Weighted cluster bounds for the Hubbard model of poly(isothianaphthene-1,3-diyl amine)

An infinite chain of C8H5NS units is modelled by one π orbital on each of the sites A, B, C, D, F, G, L, M (carbon); E (sulfur); O (NH). Each cell's bonds, with the far end's cell offset in brackets, are of seven types:
  α: A–B, C–D, with t = 2.6
  β: F–G, L–M, with t = 2.6
  γ: B–C, with t = 2.2
  δ: B–F, C–M, with t = 2.2
  ζ: G–L, with t = 2.2
  θ: D–O, O–A(1), with t = 2.1
  ι: A–E, D–E, with t = 1.7
Coordination numbers are 3 for A, B, C and D, and 2 for E, F, G, L, M and O.

  H = −Σ_bonds t T_ij + Σ_sites [(U/2) q_i² + ε q_i],

with T_ij = Σ_σ (c†_iσ c_jσ + h.c.) and q_i = n_i − Z_i. Here U = 5; ε = 0, Z = 1 on A, B, C, D, F, G, L and M; ε = 0, Z = 2 on E; ε = −1, Z = 2 on O. Energies are in eV. There are n = 6/5 electrons per site, or 12 per cell, and e is the ground-state energy per site. How well do clusters of 2 to 7 sites, and stars, bound e from below?

Bounds are rounded outwards (lower ones down, upper ones up), and levels are rounded down unless marked “about”. Unless stated otherwise, gaps and percentages come from the printed numbers.

Single bonds. Sharing each site's terms equally among its bonds writes H − μ Σ q_i, with μ = 4.5, as a sum of two-site operators h.
  α, 2 per cell (1 = A, 2 = B): h = −2.6 T_12 + (5/6)(q_1² + q_2²) − 1.5(q_1 + q_2). Its lowest level, with two electrons, is −4.4331.
  β, 2 per cell (1 = F, 2 = G): h = −2.6 T_12 + 1.25(q_1² + q_2²) − 2.25(q_1 + q_2). Its lowest level, with two electrons, is −4.0982.
  γ, 1 per cell (1 = B, 2 = C): h = −2.2 T_12 + (5/6)(q_1² + q_2²) − 1.5(q_1 + q_2). Its lowest level, with two electrons, is −3.6449.
  δ, 2 per cell (1 = B, 2 = F): h = −2.2 T_12 + (5/6) q_1² + 1.25 q_2² − 1.5 q_1 − 2.25 q_2. Its lowest level, with two electrons, is −3.5189.
  ζ, 1 per cell (1 = G, 2 = L): h = −2.2 T_12 + 1.25(q_1² + q_2²) − 2.25(q_1 + q_2). Its lowest level, with two electrons, is −3.3242.
  θ, 2 per cell (1 = D, 2 = O): h = −2.1 T_12 + (5/6) q_1² + 1.25 q_2² − 1.5 q_1 − 2.75 q_2. Its lowest level, with three electrons, is −1.0144.
  ι, 2 per cell (1 = A, 2 = E): h = −1.7 T_12 + (5/6) q_1² + 1.25 q_2² − 1.5 q_1 − 2.25 q_2. Its lowest level, with three electrons, is 17/12 − (17/60)√61 ≥ −0.7963.
A cell has ⟨Σ q_i⟩ = 0, so e ≥ [2 × (−4.4331) + 2 × (−4.0982) − 3.6449 + 2 × (−3.5189) − 3.3242 + 2 × (−1.0144) + 2 × (−0.7963)]/10 ≥ −3.4691.

Stars. Give each site its own terms, with μ = 0.5, and half of each of its bonds. Its neighbours then enter through a single orbital 2, with hopping ½√(Σt²).
  A and D: Σt² = 2.6² + 2.1² + 1.7², so h = −√3.515 T_12 + 2.5 q_1² − 0.5 q_1, with lowest level −2.7190 at N = 2.
  B and C: Σt² = 2.6² + 2 × 2.2², so h = −√4.11 T_12 + 2.5 q_1² − 0.5 q_1, with lowest level −3.0090 at N = 2.
  E: Σt² = 2 × 1.7², so h = −√1.445 T_12 + 2.5 q_1² − 0.5 q_1, with lowest level −0.8105 at N = 2.
  F and M: Σt² = 2.6² + 2.2², so h = −√2.9 T_12 + 2.5 q_1² − 0.5 q_1, with lowest level −2.3949 at N = 2.
  G and L: Σt² = 2.6² + 2.2², so h = −√2.9 T_12 + 2.5 q_1² − 0.5 q_1, with lowest level −2.3949 at N = 2.
  O: Σt² = 2 × 2.1², so h = −√2.205 T_12 + 2.5 q_1² − 1.5 q_1, with lowest level −0.9514 at N = 2.
So e ≥ [2 × (−2.7190) + 2 × (−3.0090) − 0.8105 + 2 × (−2.3949) + 2 × (−2.3949) − 0.9514]/10 ≥ −2.2798.

Upper bounds come from trial states. Uncorrelated sites, filled at random so as to minimize just the on-site terms, have energy 0. A Hartree–Fock state with no appreciable local spins and about equal densities on equivalent sites gives e ≤ −1.7522. Matrix-product states of bond dimension 16, 40 and 100 give e ≤ −1.8325, −1.8839 and −1.8949. A gap is the distance from a lower bound to −1.8949, relative to the energy 1.8949 gained over the uncorrelated sites.

Anderson's clusters. Averaging a ground state over the lattice's symmetries keeps its energy and gives equivalent terms equal means. The equivalent sites are A ~ D, B ~ C, F ~ M and G ~ L. So if a cluster operator h has the same total coefficient, for each type of term, as one cell of H − μ Σ q_i, then 10e = ⟨h⟩, which is at least the lowest level λ of h over all sectors of particle number and Sᶻ. Each bound has its own best μ, and a cluster's means refer to a mixture of the lowest states of h with the right density. Several clusters (I, II, …) may share h, and then their λ add. In equal sharing, each of them counts once for every symmetric copy that it has per cell. The table gives the lower bound on e when each total is shared equally, and when the shares are optimized. Sites are named by position, so B1 is site B of cell 1.
row | sites | shape | bonds | largest sector | equal weights | optimized | gap | seconds
(a) | B0 F0 G0; A0 B0 C0; D0 E0 O0; F0 G0 L0 | path; path; path; path | 1β 1δ; 1α 1γ; 1θ 1ι; 1β 1ζ | 9 | −2.7392 | −2.6027 | 37% | 0.2
(b) | F0 G0 L0; D0 E0 O0; A0 B0 F0; B0 C0 F0 | path; path; path; path | 1β 1ζ; 1θ 1ι; 1α 1δ; 1γ 1δ | 9 | −2.8044 | −2.6092 | 38% | 0.2
(c) | A0 B0 C0 F0; C0 D0 E0 O0; B0 F0 G0 L0 | star; star; path | 1α 1γ 1δ; 1α 1θ 1ι; 1β 1δ 1ζ | 36 | −2.3684 | −2.1978 | 16% | 0.3
(d) | A0 B0 C0 F0 G0; C0 D0 E0 O0 A1; B0 F0 G0 L0 M0 | tree; tree; path | 1α 1β 1γ 1δ; 1α 2θ 1ι; 2β 1δ 1ζ | 100 | −2.3075 | −2.0995 | 11% | 0.6
(e) | B0 C0 D0 E0 M0 O0; B0 C0 F0 G0 L0 M0; A0 C0 D0 E0 O0 A1 | tree; 6-ring; tree | 1α 1γ 1δ 1θ 1ι; 2β 1γ 2δ 1ζ; 1α 2θ 2ι | 400 | −2.2489 | −2.0179 | 6.5% | 2
(f) | B0 C0 D0 E0 L0 M0 O0; C0 D0 G0 L0 M0 O0 A1; A0 B0 C0 D0 E0 F0 G0 | tree; path; 5-ring, two dangling sites | 1α 1β 1γ 1δ 1θ 1ι; 1α 1β 1δ 1ζ 2θ; 2α 1β 1γ 1δ 2ι | 1225 | −2.2601 | −2.0687 | 9.2% | 9
(g) | B0 C0 D0 E0 L0 M0 O0; C0 D0 G0 L0 M0 O0 A1; A0 B0 C0 D0 E0 F0 M0 | tree; path; 5-ring, two dangling sites | 1α 1β 1γ 1δ 1θ 1ι; 1α 1β 1δ 1ζ 2θ; 2α 1γ 2δ 2ι | 1225 | −2.2403 | −2.0684 | 9.2% | 7
With equal weights (f) loses to some smaller cluster. Optimized, (c) with 4 sites beats every equal-weight row.

Number the sites as listed, from 1. Row (a) has bonds β 23, δ 12 in I, α 12, γ 23 in II, θ 13, ι 12 in III and β 12, ζ 23 in IV. In its certificate, at μ = 1.74, h is the sum over rows of the coefficient times the average of the operators.
operators | equal share | mean at equal shares (uncertified) | optimized coefficient, rounded
T_ij on β bonds, total −5.2:
  I: T_23 | 1/2 | 0.94 | −3.62
  IV: T_12 | 1/2 | 1.41 | −1.58
q_i² on A and D, total 5:
  II: q_1² | 1/2 | 0.40 | 1.54
  III: q_1² | 1/2 | 0.47 | 3.46
q_i² on B and C, total 5:
  I: q_1² | 1/3 | 0.40 | 1.5
  II: q_2² | 1/3 | 0.42 | 3.54
  II: q_3² | 1/3 | 0.09 | −0.04
q_i² on F and M, total 5:
  I: q_2² | 1/2 | 0.41 | 4.47
  IV: q_1² | 1/2 | 0.47 | 0.53
q_i² on G and L, total 5:
  I: q_3² | 1/3 | 0.29 | 1.41
  IV: q_2² | 1/3 | 0.43 | 2.47
  IV: q_3² | 1/3 | 0.55 | 1.12
q_i on A and D, total −3.48:
  II: q_1 | 1/2 | 0.04 | 0.31
  III: q_1 | 1/2 | −0.26 | −3.79
q_i on B and C, total −3.48:
  I: q_1 | 1/3 | 0.05 | −0.88
  II: q_2 | 1/3 | −0.03 | −2.59
  II: q_3 | 1/3 | −0.01 | −0.01
q_i on F and M, total −3.48:
  I: q_2 | 1/2 | 0.05 | −3.48
  IV: q_1 | 1/2 | 0.38 | 0
q_i on G and L, total −3.48:
  I: q_3 | 1/3 | 0.17 | −0.48
  IV: q_2 | 1/3 | 0.12 | −2.15
  IV: q_3 | 1/3 | 0.50 | −0.85
The terms that leave no choice add −4.4 T_12 on I; −5.2 T_12 − 2.2 T_23 on II; −4.2 T_13 − 3.4 T_12 + 2.5 q_2² + 2.5 q_3² − 2.74 q_3 − 1.74 q_2 on III; −2.2 T_23 on IV.
With 0, 1, 2, … electrons the lowest levels are about 12.22, 0.77, −7.12, −8.670, −8.673, −4.03, 2.54 on I; 7.33, −2.45, −9.261, −9.265, −9.263, −4.20, 2.75 on II; 36.21, 22.07, 9.55, 1.37, −4.109, −3.61, −0.33 on III; 7.12, 0.92, −3.26, −3.980, −3.982, −1.93, 1.12 on IV. The proved minima give e ≥ [−8.6730 − 9.2646 − 4.1092 − 3.9825]/10 ≥ −2.6030. A separate certificate, not shown, has less rounded coefficients, and its own minima over all particle numbers give −2.6027. Equal weights let ⟨T_12⟩ in IV exceed ⟨T_23⟩ in I by 0.47, and the optimum brings both to about 1.25.

Reweighting (a) gains 0.1365, or 16% of its gap at equal weights. By the unrounded bounds of separate runs, reweighting only q_i gives 51% of that gain, only q_i² gives 18% and only T_ij gives 13%. Reweighting all but q_i gives 32%, all but q_i² gives 61% and all but T_ij gives 88%.

The gap 0.7078 of (a) splits among the terms of H by the difference of their uncertified means:
term | coefficient per site | mean in the bound | in the best trial state | part of the gap
T_ij on α bonds | −0.52 | 1.7834 | 1.3830 | 0.208
T_ij on β bonds | −0.52 | 1.2470 | 1.5450 | −0.155
T_ij on γ bonds | −0.22 | 0.7409 | 0.7875 | −0.010
T_ij on δ bonds | −0.44 | 1.4461 | 0.8226 | 0.274
T_ij on ζ bonds | −0.22 | 1.3962 | 0.8571 | 0.119
T_ij on θ bonds | −0.42 | 1.3891 | 0.5691 | 0.344
T_ij on ι bonds | −0.34 | 1.3507 | 0.7263 | 0.212
q_i² on A and D | 0.5 | 0.4113 | 0.3605 | −0.025
q_i² on B and C | 0.5 | 0.4210 | 0.3921 | −0.014
q_i² on E | 0.25 | 0.4768 | 0.2294 | −0.062
q_i² on F and M | 0.5 | 0.4152 | 0.3423 | −0.036
q_i² on G and L | 0.5 | 0.4138 | 0.3471 | −0.033
q_i² on O | 0.25 | 0.5088 | 0.1706 | −0.085
q_i on O | −0.1 | −0.4520 | −0.1630 | −0.029

Result: −2.0179 ≤ e ≤ −1.8949 eV, a gap of 6.5%. The lower bound comes from row (e), by a separate certificate that is not shown. The best mean-field energy found, −1.7522, is too high by 0.1427 to 0.2657.